Temple's inequality for the transverse-field Ising model on two triangles that share a side

The bonds ⟨ij⟩ are 1–2, 1–3, 2–3, 2–4, 3–4. With Pauli matrices, H = Σ J ZᵢZⱼ − Σ h Xᵢ. Enclose the lowest eigenvalue E₀ for
  (a) J = −1; h = 4
  (b) J = −1 on 2–3 and 1 elsewhere; h = 4 on sites 1, 4 and 1 elsewhere
  (c) J = −1; h = 2

Bounds on energies and overlaps are rounded outwards (lower ones down, upper ones up). Percentages come from the rounded numbers as printed.

(a) No off-diagonal element is positive, so by Perron–Frobenius some ground state is nonnegative and has every symmetry. Up to the site permutations (1 4) and (2 3), and flipping all spins, the amplitudes (with their weights) are ψ₁ on ↑↑↑↑ (2), ψ₂ on ↓↑↑↑ (4), ψ₃ on ↑↓↑↑ (4), ψ₄ on ↓↓↑↑ (4), ψ₅ on ↓↑↑↓ (2). The weight w counts the configurations that share an amplitude. H is symmetric for the squared norm Σ wψ², and ⟨H⟩ = Σ wψ(Hψ)/Σ wψ². On the amplitudes, H acts as
  (Hψ)₁ = −5ψ₁ − 8ψ₂ − 8ψ₃
  (Hψ)₂ = −4ψ₁ − ψ₂ − 8ψ₄ − 4ψ₅
  (Hψ)₃ = −4ψ₁ + ψ₃ − 8ψ₄ − 4ψ₅
  (Hψ)₄ = −8ψ₂ − 8ψ₃ + ψ₄
  (Hψ)₅ = −8ψ₂ − 8ψ₃ + 3ψ₅

Delete row and column 2. What is left maps (4, 3, 2, 2) to (−44, −37, −22, −18), so none of its levels is below the smallest entry-by-entry ratio of the second vector to the first (Barta). By interlacing, the second level of these equations is at least β = −37/3. Then ⟨(H − E₀)(H − β)⟩ ≥ 0 gives E₀ ≥ ⟨H⟩ − σ²/(β − ⟨H⟩), for a state of variance σ² with ⟨H⟩ < β (Temple), while E₀ ≤ ⟨H⟩.

ψ = (3, 2, 2, 2, 2) has Hψ = (−47, −38, −34, −30, −26), and
  ⟨ψ|ψ⟩ = 18 + 16 + 16 + 16 + 8 = 74
  ⟨ψ|Hψ⟩ = −282 − 304 − 272 − 240 − 104 = −1202
  ⟨Hψ|Hψ⟩ = 4418 + 5776 + 4624 + 3600 + 1352 = 19770
So ⟨H⟩ = −1202/74 = −601/37 ≤ −16.2432 and σ² = 19770/74 − (1202/74)² ≈ 3.3192. In terms of the three sums, Temple's bound is (β⟨ψ|Hψ⟩ − ⟨Hψ|Hψ⟩)/(β⟨ψ|ψ⟩ − ⟨ψ|Hψ⟩), so E₀ ≥ [−(37/3)·(−1202) − 19770]/[−(37/3)·74 + 1202] = −3709/217 ≥ −17.0922.

ψ = (12, 9, 8, 8, 7) has Hψ = (−196, −149, −132, −128, −115), and
  ⟨ψ|ψ⟩ = 288 + 324 + 256 + 256 + 98 = 1222
  ⟨ψ|Hψ⟩ = −4704 − 5364 − 4224 − 4096 − 1610 = −19998
  ⟨Hψ|Hψ⟩ = 76832 + 88804 + 69696 + 65536 + 26450 = 327318
So ⟨H⟩ = −19998/1222 = −9999/611 ≤ −16.3649 and σ² = 327318/1222 − (19998/1222)² ≈ 0.0419. Then E₀ ≥ [−(37/3)·(−19998) − 327318]/[−(37/3)·1222 + 19998] ≥ −16.3754. This state's squared overlap with the ground state is at least (β − ⟨H⟩)/(β − E₀) (Eckart), and so by the lower bound at least 0.997.

Hence −16.3754 ≤ E₀ ≤ −16.3649, a gap of 0.092% of the trial energy's depth below the best unsymmetrized configuration (at −5). Numerically (uncertified) E₀ ≈ −16.3667, so the lower bound has 83% of the slack.

(b) Now
  (Hψ)₁ = 3ψ₁ − 8ψ₂ − 2ψ₃
  (Hψ)₂ = −4ψ₁ − ψ₂ − 2ψ₄ − 4ψ₅
  (Hψ)₃ = −ψ₁ + ψ₃ − 8ψ₄ − ψ₅
  (Hψ)₄ = −2ψ₂ − 8ψ₃ + ψ₄
  (Hψ)₅ = −8ψ₂ − 2ψ₃ − 5ψ₅

Delete row and column 2. What is left maps (1, 3, 3, 2) to (−3, −24, −21, −16), so β = −8.

ψ = (1, 2, 1, 1, 3) has Hψ = (−15, −20, −11, −11, −33), and
  ⟨ψ|ψ⟩ = 2 + 16 + 4 + 4 + 18 = 44
  ⟨ψ|Hψ⟩ = −30 − 160 − 44 − 44 − 198 = −476
  ⟨Hψ|Hψ⟩ = 450 + 1600 + 484 + 484 + 2178 = 5196
So ⟨H⟩ = −476/44 = −119/11 ≤ −10.8181 and σ² = 5196/44 − (476/44)² ≈ 1.0579. Then E₀ ≥ [−8·(−476) − 5196]/[−8·44 + 476] = −347/31 ≥ −11.1936.

ψ = (6, 9, 5, 5, 14) has Hψ = (−64, −99, −55, −53, −152), and
  ⟨ψ|ψ⟩ = 72 + 324 + 100 + 100 + 392 = 988
  ⟨ψ|Hψ⟩ = −768 − 3564 − 1100 − 1060 − 4256 = −10748
  ⟨Hψ|Hψ⟩ = 8192 + 39204 + 12100 + 11236 + 46208 = 116940
So ⟨H⟩ = −10748/988 = −2687/247 ≤ −10.8785 and σ² = 116940/988 − (10748/988)² ≈ 0.0176. Then E₀ ≥ [−8·(−10748) − 116940]/[−8·988 + 10748] = −7739/711 ≥ −10.8847. This state's squared overlap with the ground state is at least 0.997.

Hence −10.8847 ≤ E₀ ≤ −10.8785, a gap of 0.11% of the trial energy's depth below the best unsymmetrized configuration (at −5). Numerically E₀ ≈ −10.87964, so the lower bound has 82% of the slack.

(c) Now
  (Hψ)₁ = −5ψ₁ − 4ψ₂ − 4ψ₃
  (Hψ)₂ = −2ψ₁ − ψ₂ − 4ψ₄ − 2ψ₅
  (Hψ)₃ = −2ψ₁ + ψ₃ − 4ψ₄ − 2ψ₅
  (Hψ)₄ = −4ψ₂ − 4ψ₃ + ψ₄
  (Hψ)₅ = −4ψ₂ − 4ψ₃ + 3ψ₅

Delete row and column 1. What is left maps (4, 3, 4, 3) to (−26, −19, −24, −19), so β = −13/2.

ψ = (4, 2, 2, 2, 1) has Hψ = (−36, −20, −16, −14, −13), and
  ⟨ψ|ψ⟩ = 32 + 16 + 16 + 16 + 2 = 82
  ⟨ψ|Hψ⟩ = −288 − 160 − 128 − 112 − 26 = −714
  ⟨Hψ|Hψ⟩ = 2592 + 1600 + 1024 + 784 + 338 = 6338
So ⟨H⟩ = −714/82 = −357/41 ≤ −8.7073 and σ² = 6338/82 − (714/82)² ≈ 1.4753. Then E₀ ≥ [−(13/2)·(−714) − 6338]/[−(13/2)·82 + 714] = −1697/181 ≥ −9.3757.

ψ = (16, 8, 7, 6, 5) has Hψ = (−140, −74, −59, −54, −45), and
  ⟨ψ|ψ⟩ = 512 + 256 + 196 + 144 + 50 = 1158
  ⟨ψ|Hψ⟩ = −4480 − 2368 − 1652 − 1296 − 450 = −10246
  ⟨Hψ|Hψ⟩ = 39200 + 21904 + 13924 + 11664 + 4050 = 90742
So ⟨H⟩ = −10246/1158 = −5123/579 ≤ −8.8480 and σ² = 90742/1158 − (10246/1158)² ≈ 0.0736. Then E₀ ≥ [−(13/2)·(−10246) − 90742]/[−(13/2)·1158 + 10246] ≥ −8.8794. This state's squared overlap with the ground state is at least 0.986.

Hence −8.8794 ≤ E₀ ≤ −8.8480, a gap of 0.82% of the trial energy's depth below the best unsymmetrized configuration (at −5). Numerically E₀ ≈ −8.8570, so the lower bound has 71% of the slack.